Levels of the one-dimensional well (1 + |x| + 0.5x²)e^(−|x|), from integrals of the potential

On the whole line, H = −d²/dx² − g v(x), with v = (1 + |x| + 0.5x²)e^(−|x|). Write its levels as −κ², with κ₁ > κ₂ > …. Bound κ₁ for g = 0.03, 0.1, 0.22, 0.4, 0.8 and 2, using only integrals of v and its derivatives. Relative errors are in brackets.

Bounds are rounded outwards (lower ones down, upper ones up). Percentages come from the printed numbers.

The Faddeev–Zakharov trace identities say that Σκ = I₁ + m₀, Σκ³ = I₃ − 3m₂, Σκ⁵ = I₅ + 5m₄ and Σκ⁷ = I₇ − 7m₆. The I are the Korteweg–de Vries integrals below, and mₙ = −∫₀^∞ kⁿ ln|t(k)| dk/π, where t is the transmission amplitude. Since |t| ≤ 1, the mₙ are moments of a positive measure, and dropping them gives bounds that alternate in direction.

Here, for x > 0, v′ = −x²e^(−x)/2 and v″ = (x²/2 − x)e^(−x). Over the whole line, and enclosed in interval arithmetic,
∫v = 6
∫v² = 33/8 = 4.125
∫v³ = 818/243 ≈ 3.366255
∫v⁴ = 48039/16384 ≈ 2.932068
∫v′² = 3/8 = 0.375
∫vv′² = 52/243 ≈ 0.2139918
∫v″² = 1/8 = 0.125

I₁ = (1/4)∫gv ≈ 1.50000g
I₃ = (3/16)∫g²v² ≈ 0.773438g²
I₅ = (5/32)∫(g³v³ − g²v′²/2) ≈ 0.525977g³ − 0.0292969g²
I₇ = (35/256)∫(g⁴v⁴ − 2g³vv′² + g²v″²/5) ≈ 0.400869g⁴ − 0.0585134g³ + 0.00341797g²

For g ≤ 0.22 there is exactly one level: I₁ > 0 requires one, a wall at x = 0 removes at most one, and a validated node count finds none on either side of it. So κ₁ lies above I₁ and I₅^(1/5) (if I₅ > 0), and below I₃^(1/3) and I₇^(1/7). Cauchy–Schwarz does better: m₂² ≤ m₀m₄ raises the lower bound, and m₄² ≤ m₂m₆ lowers the upper one. Errors are measured from the middle of the node count's interval.
- g = 0.03: the four integrals are about 0.0450000, 0.000696094, −0.0000121658 and 1.82102×10⁻⁶. So κ₁ is above 0.0450 (39%), and below 0.0887 (20%) and 0.1514 (104%). Cauchy–Schwarz leaves 0.0565 (24%) to 0.0832 (12%), and node counting gives 0.07415 < κ₁ < 0.07416.
- g = 0.1: the four integrals are about 0.150000, 0.00773438, 0.000233008 and 0.0000157532. So κ₁ is above 0.150 (22%) and 0.1877 (2.5%), and below 0.1978 (2.7%) and 0.207 (7.5%). Cauchy–Schwarz leaves 0.1895 (1.6%) to 0.1947 (1.1%), and node counting gives 0.19256 < κ₁ < 0.19257.
- g = 0.22: the four integrals are about 0.330000, 0.0374344, 0.00418263 and 0.000481439. So κ₁ is above 0.3300 (1.3%) and 0.334418 (0.024%), and below 0.334522 (0.0074%) and 0.3358 (0.39%). Cauchy–Schwarz leaves 0.334420 (0.023%) to 0.334515 (0.0053%), and node counting gives 0.3344973 < κ₁ < 0.3344974.

With any number of levels, κ₁³ ≤ I₃, κ₁⁷ ≤ I₇ and κ₁² ≥ I₅/I₃. If κ₁³ has to exceed I₃/2, then κ₁⁵ + (I₃ − κ₁³)^(5/3) ≥ I₅ is stronger.
- g = 0.4: the four integrals are about 0.600000, 0.123750, 0.0289750 and 0.00706426. So κ₁ is below 0.4984 (1.2%) and 0.49287 (0.091%), and above 0.4838 (1.8%) and 0.49206 (0.074%). As I₁ exceeds the best upper bound, there are at least two levels. Node counting gives 0.492423 < κ₁ < 0.492424, and numerically κ ≈ 0.4924 and 0.1530, whose cubes make up 99% of I₃.
- g = 0.8: the four integrals are about 1.20000, 0.495000, 0.250550 and 0.136425. So κ₁ is below 0.792 (5.5%) and 0.7524 (0.24%), and above 0.711 (5.3%) and 0.75041 (0.022%). As I₁ exceeds the best upper bound, there are at least two levels. Node counting gives 0.750575 < κ₁ < 0.750576, and numerically κ ≈ 0.75058, 0.41539 and 0.059678, whose cubes make up 99.9% of I₃.
- g = 2: the four integrals are about 3.00000, 3.09375, 4.09063 and 5.95947. So κ₁ is below 1.46 (15%) and 1.291 (1.8%), and above 1.14 (10%). As I₁ exceeds twice the best upper bound, there are at least three levels. Node counting gives 1.2686 < κ₁ < 1.2687, and numerically κ ≈ 1.2687, 0.93891, 0.59332 and 0.24366, whose cubes make up 99.98% of I₃.